Thermal correlation of the spin-½ XXZ model on the diamond chain with cross bonds at T = 12

The infinite diamond chain with cross bonds has sites A, B and C in each cell (x). With a bare letter meaning cell 0, the bonds of type 1 are the translates of A–B, A–B(−1), A–C and A–C(−1); those of type 2 are the translates of B–C. Each site has Pauli matrices X, Y, Z, and H is the sum of XᵢXⱼ + YᵢYⱼ − 2 ZᵢZⱼ over bonds of type 1 and (1/2) XᵢXⱼ + (1/2) YᵢYⱼ − ZᵢZⱼ over bonds of type 2. Bound ⟨Z₁Z₂⟩, where spin 1 is on A and spin 2 is on B, in any equilibrium state at temperature T = 12 that has all of H's symmetries.

Bounds are rounded outwards (lower ones down, upper ones up), unless marked "about". Gaps come from the printed numbers.

In equilibrium no local operator a can lower the free energy, which gives the energy–entropy balance ⟨a†[H,a]⟩/T ≥ ⟨a†a⟩ ln(⟨a†a⟩/⟨aa†⟩). The right side is convex, and so at least its tangent (1 + t)⟨a†a⟩ − c⟨aa†⟩ whenever c ≥ eᵗ.

Number the nearby sites 3 = B(−1), 4 = C, 5 = C(−1), 6 = A(1). Then [H, X₁] = −2iZ₁Y₂ − 4iY₁Z₂ − 2iZ₁Y₃ − 4iY₁Z₃ − 2iZ₁Y₄ − 4iY₁Z₄ − 2iZ₁Y₅ − 4iY₁Z₅ and [H, Z₁] = −2iY₁X₂ + 2iX₁Y₂ − 2iY₁X₃ + 2iX₁Y₃ − 2iY₁X₄ + 2iX₁Y₄ − 2iY₁X₅ + 2iX₁Y₅, and so on. Symmetry, with complex conjugation, reduces the averages needed below to m₁ = ⟨Z₁Z₂⟩, m₂ = ⟨X₁X₂⟩, m₃ = ⟨X₂X₄⟩, m₄ = ⟨Z₂Z₄⟩, m₅ = ⟨Z₁Z₆⟩, m₆ = ⟨Z₂Z₃⟩, m₇ = ⟨Z₂Z₅⟩, m₈ = ⟨X₁X₆⟩, m₉ = ⟨X₂X₃⟩ and m₁₀ = ⟨X₂X₅⟩. Each inequality is scaled to whole numbers.

For a lower bound:
a = X₁X₂ − Y₁Y₂ has ⟨a†a⟩ = 2 + 2m₁, ⟨aa†⟩ = 2 + 2m₁ and ⟨a†[H,a]⟩ = 36m₁ − 16m₂ − 2m₃ + 12m₄ + 8m₅ + 8m₆ + 8m₇, and with t = 0, c = 1 gives 18m₁ − 8m₂ − m₃ + 6m₄ + 4m₅ + 4m₆ + 4m₇ ≥ 0.
a = X₂ − X₁ − iY₁Z₂ has ⟨a†a⟩ = 3 − 2m₁ − 4m₂, ⟨aa†⟩ = 3 + 2m₁ and ⟨a†[H,a]⟩ = −4 + 36m₁ − 10m₂ − 3m₃ − 6m₄ − 8m₆ − 8m₇ + 4m₈, and with t = 1/4, c = 9/7 gives −19 + 678m₁ + 350m₂ − 21m₃ − 42m₄ − 56m₆ − 56m₇ + 28m₈ ≥ 0.
a = X₂ − X₁ + iZ₁Y₂ has ⟨a†a⟩ = 3 − 2m₁ − 4m₂, ⟨aa†⟩ = 3 + 2m₁ and ⟨a†[H,a]⟩ = −4 + 24m₁ − 16m₂ + 2m₃ + 4m₄ − 8m₅ + 4m₉ + 4m₁₀, and with t = 1/4, c = 9/7 gives −19 + 594m₁ + 308m₂ + 14m₃ + 28m₄ − 56m₅ + 28m₉ + 28m₁₀ ≥ 0.
a = X₂ + X₁ + iY₁Z₂ + iZ₁Y₂ has ⟨a†a⟩ = 4 − 4m₁ + 8m₂, ⟨aa†⟩ = 4 + 4m₁ and ⟨a†[H,a]⟩ = −24 + 52m₁ − 84m₂ − 12m₃ − 4m₄ − 8m₅ − 8m₆ − 8m₇ − 8m₈ − 8m₉ − 8m₁₀, and with t = −1/4, c = 11/14 gives −39 + 220m₁ − 273m₂ − 21m₃ − 7m₄ − 14m₅ − 14m₆ − 14m₇ − 14m₈ − 14m₉ − 14m₁₀ ≥ 0.
The positive operator (1 + X₂X₄)(1 + Y₂Y₄) gives 1 + 2m₃ − m₄ ≥ 0.
Added with weights 96, 5, 5, 9, 154, these make −387 + 10068m₁ + 65m₂ − 12m₃ + 289m₄ − 22m₅ − 22m₆ − 22m₇ + 14m₈ + 14m₉ + 14m₁₀ ≥ 0. As no m exceeds 1 in size, m₁ ≥ −29/3356, about −0.009.

For an upper bound:
a = X₂ − iZ₁Y₂ has ⟨a†a⟩ = 2 + 2m₁, ⟨aa†⟩ = 2 − 2m₁ and ⟨a†[H,a]⟩ = 8 + 20m₁ − 16m₂ − 2m₃ + 4m₄ + 8m₅, and with t = 1, c = 11/4 gives 13 − 47m₁ − 8m₂ − m₃ + 2m₄ + 4m₅ ≥ 0.
a = X₂ + X₁ − iY₁Z₂ − iZ₁Y₂ has ⟨a†a⟩ = 4 + 4m₁, ⟨aa†⟩ = 4 − 4m₁ + 8m₂ and ⟨a†[H,a]⟩ = 24 + 60m₁ − 32m₂ − 4m₃ + 12m₄ + 8m₅ + 8m₆ + 8m₇, and with t = 1, c = 11/4 gives 15 − 42m₁ + 58m₂ − m₃ + 3m₄ + 2m₅ + 2m₆ + 2m₇ ≥ 0.
The positive operator (1 + X₂X₄)(1 + Y₂Y₄) gives 1 + 2m₃ − m₄ ≥ 0.
Added with weights 7, 1, 4, these make 110 − 371m₁ + 2m₂ + 13m₄ + 30m₅ + 2m₆ + 2m₇ ≥ 0. As no m exceeds 1 in size, m₁ ≤ 3/7.

Imposing this for every a on k connected sites, at 12 equally spaced t up to ±1.1, with stationarity and positive density matrices on k + 1 sites, is a semidefinite program. Gaps are relative to a 14-site cluster's uncertified 0.17.
k | shapes of k sites | unknown averages | m₁ ≥ | m₁ ≤ | gap | time
1 | 2 | 4 | −0.339 | 1.000 | 788% | 0.2 s
2 | 2 | 10 | 0.053 | 0.359 | 180% | 0.3 s
3 | 4 | 52 | 0.117 | 0.243 | 74% | 2 s

At k = 3, the range is [−0.912, 1.000] without the balance inequalities, [0.117, 0.577] with only the negative t, [0.099, 0.244] with only the positive t, and [0.112, 0.249] with four t up to ±0.9. Leaving out stationarity changes neither end by as much as 0.001. At other temperatures, with the t spaced to suit, it is [0.038, 0.046] at T = 48, [0.071, 0.102] at T = 24, [0.147, 0.563] at T = 6 and [0.138, 0.899] at T = 3.